Anisotropic Rabi model: sixth level of a sector

A doublet (σz = ±1, σ₊ = σ₋† = |↑⟩⟨↓|) couples to an untruncated oscillator a. In units of a's quantum,
H = a†a + 0.5σz + (aσ₊ + a†σ₋) + 0.2(a†σ₊ + aσ₋).
Enclose the sixth-lowest eigenvalue E among the states that H connects to |0,↓⟩ (no quanta).

Bounds are rounded outwards (lower ones down, upper ones up). Gaps come from the printed numbers.

aσ₊ annihilates |0,↓⟩, and a†σ₊ and a†σ₋ alternately generate |0,↓⟩, |1,↑⟩, |2,↓⟩, |3,↑⟩, |4,↓⟩, …. In this chain d(n) = ⟨n|H|n⟩ and β(n) = ⟨n−1|H|n⟩², counting sites from 0.
|2j,↓⟩: d(2j) = 2j − 0.5, β(2j) = 2j.
|2j+1,↑⟩: d(2j+1) = (2j+1) + 0.5 = 2j + 1.5, β(2j+1) = 0.04(2j+1).
Thus d = −0.5, 1.5, 1.5, 3.5, 3.5, 5.5, 5.5, 7.5, … and β = 0, 0.04, 2, 0.12, 4, 0.2, 6, 0.28, ….

For any weight q > 0, a link can lower the energy by at most qψ(n)² + (β/q)ψ(n−1)², by a completed square. So H ≥ diag R, with R(n) = d(n) − q(n) − β(n+1)/q(n+1) and q(0) = 0. For the tail, q(2j) = 0.32(2j) and q(2j+1) = 0.16(2j+1) give
R(2j) = 2j − 0.5 − 0.32(2j) − 0.25 = 1.36j − 0.75,
R(2j+1) = 2j + 1.5 − 0.16(2j+1) − 3.125 = 1.68j − 1.785.
Beyond site 12, R(n) ≥ R(13) = 8.295 ≥ x = 4.626, so there the pivots of H − x, eliminated inwards by p(n) = d(n) − x − β(n+1)/p(n+1), are at least q(n). From q(13) = 2.08, rounding down:
p(12): 6.874 − 0.52/2.08 → 6.624
p(11): 6.874 − 12/6.624 → 5.062
p(10): 4.874 − 0.44/5.062 → 4.787
p(9): 4.874 − 10/4.787 → 2.785
p(8): 2.874 − 0.36/2.785 → 2.744
p(7): 2.874 − 8/2.744 → −0.042
p(6): 0.874 + 0.28/0.042 → 7.54
p(5): 0.874 − 6/7.54 → 0.078
p(4): −1.126 − 0.2/0.078 → −3.691
p(3): −1.126 + 4/3.691 → −0.043
p(2): −3.126 + 0.12/0.043 → −0.336
p(1): −3.126 + 2/0.336 → 2.826
p(0): −5.126 − 0.04/2.826 → −5.141
With five negative pivots, Sylvester's law of inertia allows at most five levels below x, so E ≥ 4.626.

Cutting the chain after site 12 can only raise each level (Ritz). At x = 4.628, rounding up:
p(12): 6.872 → 6.872
p(11): 6.872 − 12/6.872 → 5.126
p(10): 4.872 − 0.44/5.126 → 4.787
p(9): 4.872 − 10/4.787 → 2.784
p(8): 2.872 − 0.36/2.784 → 2.743
p(7): 2.872 − 8/2.743 → −0.044
p(6): 0.872 + 0.28/0.044 → 7.236
p(5): 0.872 − 6/7.236 → 0.043
p(4): −1.128 − 0.2/0.043 → −5.779
p(3): −1.128 + 4/5.779 → −0.435
p(2): −3.128 + 0.12/0.435 → −2.852
p(1): −3.128 + 2/2.852 → −2.426
p(0): −5.128 + 0.04/2.426 → −5.111
Six are negative, so E < 4.628.

Likewise, with more digits and enough sites to converge, for levels 1 to 7:
level | uncoupled | lower | upper
1 | −0.5 | −0.5386 | −0.5385
2 | 1.5 | 0.0912 | 0.0913
3 | 1.5 | 1.4618 | 1.4619
4 | 3.5 | 2.9125 | 2.9126
5 | 3.5 | 3.0265 | 3.0266
6 | 5.5 | 4.6266 | 4.6267
7 | 5.5 | 5.5185 | 5.5186
Levels 4 and 5 stay at least 0.113 apart.

Levels 5 to 7 have the mean spacing D ≈ 1.25. Each row is a separate certificate, whose pivots keep more digits than the worked ones.
last site kept | lower (pivots) | upper (chain cut there) | gap/D | time
5 | 3.25 (tail) | 5.84 | 2.1 | 5 ms
6 | 3.25 (tail) | 5.52 | 1.8 | 4 ms
8 | 4.56 | 4.70 | 0.11 | 4 ms
10 | 4.6249 | 4.6275 | 0.0021 | 5 ms
12 | 4.626629 | 4.626641 | 9.6e-6 | 4 ms
14 | 4.626637407 | 4.626637427 | 1.6e-8 | 4 ms
(tail): set by the least R further out.

The uncertified eigenvector's largest weights are 48.1% on |8,↓⟩, 45.3% on |7,↑⟩ and 2.7% on |5,↑⟩, with ⟨a†a⟩ ≈ 7.49 and ⟨σz⟩ ≈ 0.011.